A Coulomb centre in an anisotropic trap

(a) A particle in three dimensions has H = p₁² + p₂² + (1/4)p₃² − 2/r + y²/16 + z²/4, with ħ = 1 and momenta p₁, p₂, p₃ along x, y, z. Enclose its lowest energy E₀.
(b) As in (a), with H = p₁² + p₂² + (1/4)p₃² − 2/r + y² + z²/4.
(c) As in (a), with H = p₁² + p₂² + (1/4)p₃² − 2/r + 4y² + z²/4.

Bounds are rounded outwards (lower ones down, upper ones up). Gaps and percentages come from the rounded numbers as printed.

(a) Split the coefficient of pᵢ² as sᵢ² + tᵢ². Expanding Σ‖(sᵢ∂ᵢ + κxᵢ/r)ψ‖² ≥ 0 gives Σsᵢ²pᵢ² ≥ (κ/r)Σsᵢ(1 − xᵢ²/r²) − κ², and the last sum is at least that of the two smallest sᵢ, so κ can be set to cancel the Coulomb term. The rest of each kinetic term goes to the trap, as t²p² + w²x² ≥ tw.

All of the kinetic energy: s = (1, 1, 1/2) needs κ = 2/(1/2 + 1) = 4/3, so E₀ ≥ −16/9 > −1.78.

A share for each axis: s = (1, 1, 12/25) leaves t = (0, 0, 7/50), and needs κ = 2/(12/25 + 1) = 50/37, so E₀ ≥ −2500/1369 + 7/100 > −1.76.

A radial state sees the averages over the axes, (3/4)(−∇² + V) with V = 5r²/36 − 8/(3r); call the bracket's lowest level ε. The state ψ = e^(−ar) has ⟨rⁿ⁺¹⟩/⟨rⁿ⟩ = (n + 3)/(2a), and kinetic energy a². So ⟨−∇² + V⟩ = a² + 5/(12a²) − 8a/3, which has a minimum near a = 1.47, and a = 3/2 gives ε ≤ 9/4 + 5/27 − 4 = −169/108 < −1.56. Hence, from the unrounded value, E₀ ≤ (3/4)ε ≤ −169/144 < −1.17.

So −1.76 ≤ E₀ ≤ −1.17, a gap of 36% of the kinetic energy (1.64). Numerically (uncertified) E₀ ≈ −1.416. On the same scale the lower bounds −1.78 and −1.76 miss it by 22% and 21%, and the upper by 15%.

(b) All of the kinetic energy: s = (1, 1, 1/2) needs κ = 2/(1/2 + 1) = 4/3, so E₀ ≥ −16/9 > −1.78.

One share for all axes: s = (24/25, 24/25, 12/25) leaves t = (7/25, 7/25, 7/50), and needs κ = 2/(12/25 + 24/25) = 25/18, so E₀ ≥ −625/324 + 7/25 + 7/100 = −1279/810 > −1.58.

A radial state sees the averages over the axes, (3/4)(−∇² + V) with V = 5r²/9 − 8/(3r); call the bracket's lowest level ε. Take ψ = (1 + 2r)φ with φ = e^(−5r/2), so that ψ′/φ = −5r − 1/2. Averaging over the normalized φ², ⟨rⁿ⁺¹⟩/⟨rⁿ⟩ = (n + 3)/5, so ⟨1/r⟩ = 5/2, ⟨r⟩ = 3/5, ⟨r²⟩ = 12/25, ⟨r³⟩ = 12/25 and ⟨r⁴⟩ = 72/125. Then
  norm = ⟨4r² + 4r + 1⟩ = 48/25 + 12/5 + 1 = 133/25
  kinetic = ⟨25r² + 5r + 1/4⟩ = 12 + 3 + 1/4 = 61/4
  potential = ⟨20r⁴/9 + 20r³/9 + 5r²/9 − 32r/3 − 32/3 − 8/(3r)⟩ = 32/25 + 16/15 + 4/15 − 32/5 − 32/3 − 20/3 = −528/25
and ε ≤ (61/4 − 528/25)/(133/25) = −587/532 < −1.10. Hence, from the unrounded value, E₀ ≤ (3/4)ε ≤ −1761/2128 < −0.82.

So −1.58 ≤ E₀ ≤ −0.82, a gap of 37% of the kinetic energy (2.08). Numerically (uncertified) E₀ ≈ −1.066. On the same scale the lower bounds −1.78 and −1.58 miss it by 34% and 25%, and the upper by 12%.

(c) All of the kinetic energy: s = (1, 1, 1/2) needs κ = 2/(1/2 + 1) = 4/3, so E₀ ≥ −16/9 > −1.78.

One share for all axes: s = (12/13, 12/13, 6/13) leaves t = (5/13, 5/13, 5/26), and needs κ = 2/(6/13 + 12/13) = 13/9, so E₀ ≥ −169/81 + 10/13 + 5/52 = −5143/4212 > −1.23.

A share for each axis: s = (1, 4/5, 1/2) leaves t = (0, 3/5, 0), and needs κ = 2/(1/2 + 4/5) = 20/13, so E₀ ≥ −400/169 + 6/5 = −986/845 > −1.17.

A radial state sees the averages over the axes, (3/4)(−∇² + V) with V = 17r²/9 − 8/(3r); call the bracket's lowest level ε. Take ψ = (1 + 3r)φ with φ = e^(−3r), so that ψ′/φ = −9r. Averaging over the normalized φ², ⟨rⁿ⁺¹⟩/⟨rⁿ⟩ = (n + 3)/6, so ⟨1/r⟩ = 3, ⟨r⟩ = 1/2, ⟨r²⟩ = 1/3, ⟨r³⟩ = 5/18 and ⟨r⁴⟩ = 5/18. Then
  norm = ⟨9r² + 6r + 1⟩ = 3 + 3 + 1 = 7
  kinetic = ⟨81r²⟩ = 27
  potential = ⟨17r⁴ + 34r³/3 + 17r²/9 − 24r − 16 − 8/(3r)⟩ = 85/18 + 85/27 + 17/27 − 12 − 16 − 8 = −55/2
and ε ≤ (27 − 55/2)/7 = −1/14 < −0.07. Hence, from the unrounded value, E₀ ≤ (3/4)ε ≤ −3/56 < −0.05.

So −1.17 ≤ E₀ ≤ −0.05, a gap of 41% of the kinetic energy (2.73). Numerically (uncertified) E₀ ≈ −0.377. On the same scale the lower bounds −1.78, −1.23 and −1.17 miss it by 51%, 31% and 29%, and the upper by 12%.